Ground-state positivity for a multi-spin Ising model in a transverse field on a star with three arms

Each site has a spin ½ with Pauli matrices X, Y, Z, and a string is a product of these. Without a trial state, bound ⟨O⟩ from below in every ground state, for
  (a) H = Z₁Z₃Z₄ + Z₁Z₂Z₃ + Z₁Z₂Z₄ − 2X₁ − 3X₂ − 3X₃ − X₄
    O = X₂
  (b) H = 3Z₁Z₃Z₄ + 3Z₁Z₂Z₃ + 3Z₁Z₂Z₄ − 5X₁ − 5X₂ − 5X₃ − 5X₄
    O = X₂
  (c) H = 3Z₁Z₃Z₄ + 3Z₁Z₂Z₃ + 3Z₁Z₂Z₄ − 4X₁ − 4X₂ − 4X₃ − 4X₄
    O = X₃
  (d) H = −Z₁Z₃Z₄ − Z₁Z₂Z₃ − Z₁Z₂Z₄ − X₁ − X₂ − X₃ − X₄
    O = X₂

Lower bounds are rounded down. Percentages come from the rounded numbers as printed.

(a) No operator A can lower a ground state's energy E₀, so ⟨A†[H, A]⟩ = ⟨A†(H − E₀)A⟩ ≥ 0. Write Re for the Hermitian part. Squares have nonnegative means in any state. Take
  A₁ = 9Z₂ − 7iY₂
    [H, A₁] = −14Z₁X₂Z₃ − 14Z₁X₂Z₄ + 54iY₂ − 42Z₂
    Re(A₁†[H, A₁]) = −756 − 98Z₁Z₂Z₃ − 98Z₁Z₂Z₄ + 780X₂
  A₂ = 6 − 7X₂ + 2iZ₁Y₂Z₃ + 2iZ₁Y₂Z₄
    A₂†A₂ = 93 − 84X₂ + 28Z₁Z₂Z₃ + 28Z₁Z₂Z₄ + 8Z₃Z₄
Let W = 2Re(A₁†[H, A₁]) + 7A₂†A₂, and compare it with O term by term:
operator | coefficient in W | in 972·O
X₂ | 2·780 + 7·(−84) = 972 | 972
Z₁Z₂Z₃ | 2·(−98) + 7·28 = 0 | 0
Z₁Z₂Z₄ | 2·(−98) + 7·28 = 0 | 0
Z₃Z₄ | 7·8 = 56 | 0
1 | 2·(−756) + 7·93 = −861 | 0
So 972·O = W + 861 − 56Z₃Z₄. As ⟨W⟩ ≥ 0 and no string's mean exceeds 1 in size, ⟨O⟩ ≥ (861 − 56)/972 = 805/972 ≥ 0.8281.

Numerically (uncertified) the mean is 0.977, of which the bound proves 85%.

(b) Take
  A₁ = 3Z₂ − 2iY₂
    [H, A₁] = −12Z₁X₂Z₃ − 12Z₁X₂Z₄ + 30iY₂ − 20Z₂
    Re(A₁†[H, A₁]) = −120 − 24Z₁Z₂Z₃ − 24Z₁Z₂Z₄ + 130X₂
  A₂ = 5 − 8X₂ + 3iZ₁Y₂Z₃ + 3iZ₁Y₂Z₄
    A₂†A₂ = 107 − 80X₂ + 48Z₁Z₂Z₃ + 48Z₁Z₂Z₄ + 18Z₃Z₄
Let W = 2Re(A₁†[H, A₁]) + A₂†A₂:
operator | in W | in 180·O
X₂ | 2·130 − 80 = 180 | 180
Z₁Z₂Z₃ | 2·(−24) + 48 = 0 | 0
Z₁Z₂Z₄ | 2·(−24) + 48 = 0 | 0
Z₃Z₄ | 18 | 0
1 | 2·(−120) + 107 = −133 | 0
So 180·O = W + 133 − 18Z₃Z₄. Thus ⟨O⟩ ≥ (133 − 18)/180 = 23/36 ≥ 0.6388.

Numerically the mean is 0.954, of which the bound proves 67%.

(c) Take
  A₁ = 7Z₃ − 4iY₃
    [H, A₁] = −24Z₁X₃Z₄ − 24Z₁Z₂X₃ + 56iY₃ − 32Z₃
    Re(A₁†[H, A₁]) = −448 − 96Z₁Z₃Z₄ − 96Z₁Z₂Z₃ + 520X₃
  A₂ = 5 − 8X₃ + 3iZ₁Y₃Z₄ + 3iZ₁Z₂Y₃
    A₂†A₂ = 107 − 80X₃ + 48Z₁Z₃Z₄ + 48Z₁Z₂Z₃ + 18Z₂Z₄
Let W = Re(A₁†[H, A₁]) + 2A₂†A₂:
operator | in W | in 360·O
X₃ | 520 + 2·(−80) = 360 | 360
Z₁Z₃Z₄ | −96 + 2·48 = 0 | 0
Z₁Z₂Z₃ | −96 + 2·48 = 0 | 0
Z₂Z₄ | 2·18 = 36 | 0
1 | −448 + 2·107 = −234 | 0
So 360·O = W + 234 − 36Z₂Z₄. Thus ⟨O⟩ ≥ (234 − 36)/360 = 0.55.

Numerically the mean is 0.923, of which the bound proves 60%.

(d) Take
  A₁ = 2Z₂ − iY₂
    [H, A₁] = 2Z₁X₂Z₃ + 2Z₁X₂Z₄ + 4iY₂ − 2Z₂
    Re(A₁†[H, A₁]) = −8 + 2Z₁Z₂Z₃ + 2Z₁Z₂Z₄ + 10X₂
  A₂ = 9Y₂ + 4iZ₂ − 4iZ₁X₂Z₃ − 4iZ₁X₂Z₄
    A₂†A₂ = 129 − 72X₂ − 72Z₁Z₂Z₃ − 72Z₁Z₂Z₄ + 32Z₃Z₄
Let W = 36Re(A₁†[H, A₁]) + A₂†A₂:
operator | in W | in 288·O
X₂ | 36·10 − 72 = 288 | 288
Z₁Z₂Z₃ | 36·2 − 72 = 0 | 0
Z₁Z₂Z₄ | 36·2 − 72 = 0 | 0
Z₃Z₄ | 32 | 0
1 | 36·(−8) + 129 = −159 | 0
So 288·O = W + 159 − 32Z₃Z₄. Thus ⟨O⟩ ≥ (159 − 32)/288 = 127/288 ≥ 0.4409.

Numerically the mean is 0.839, of which the bound proves 53%.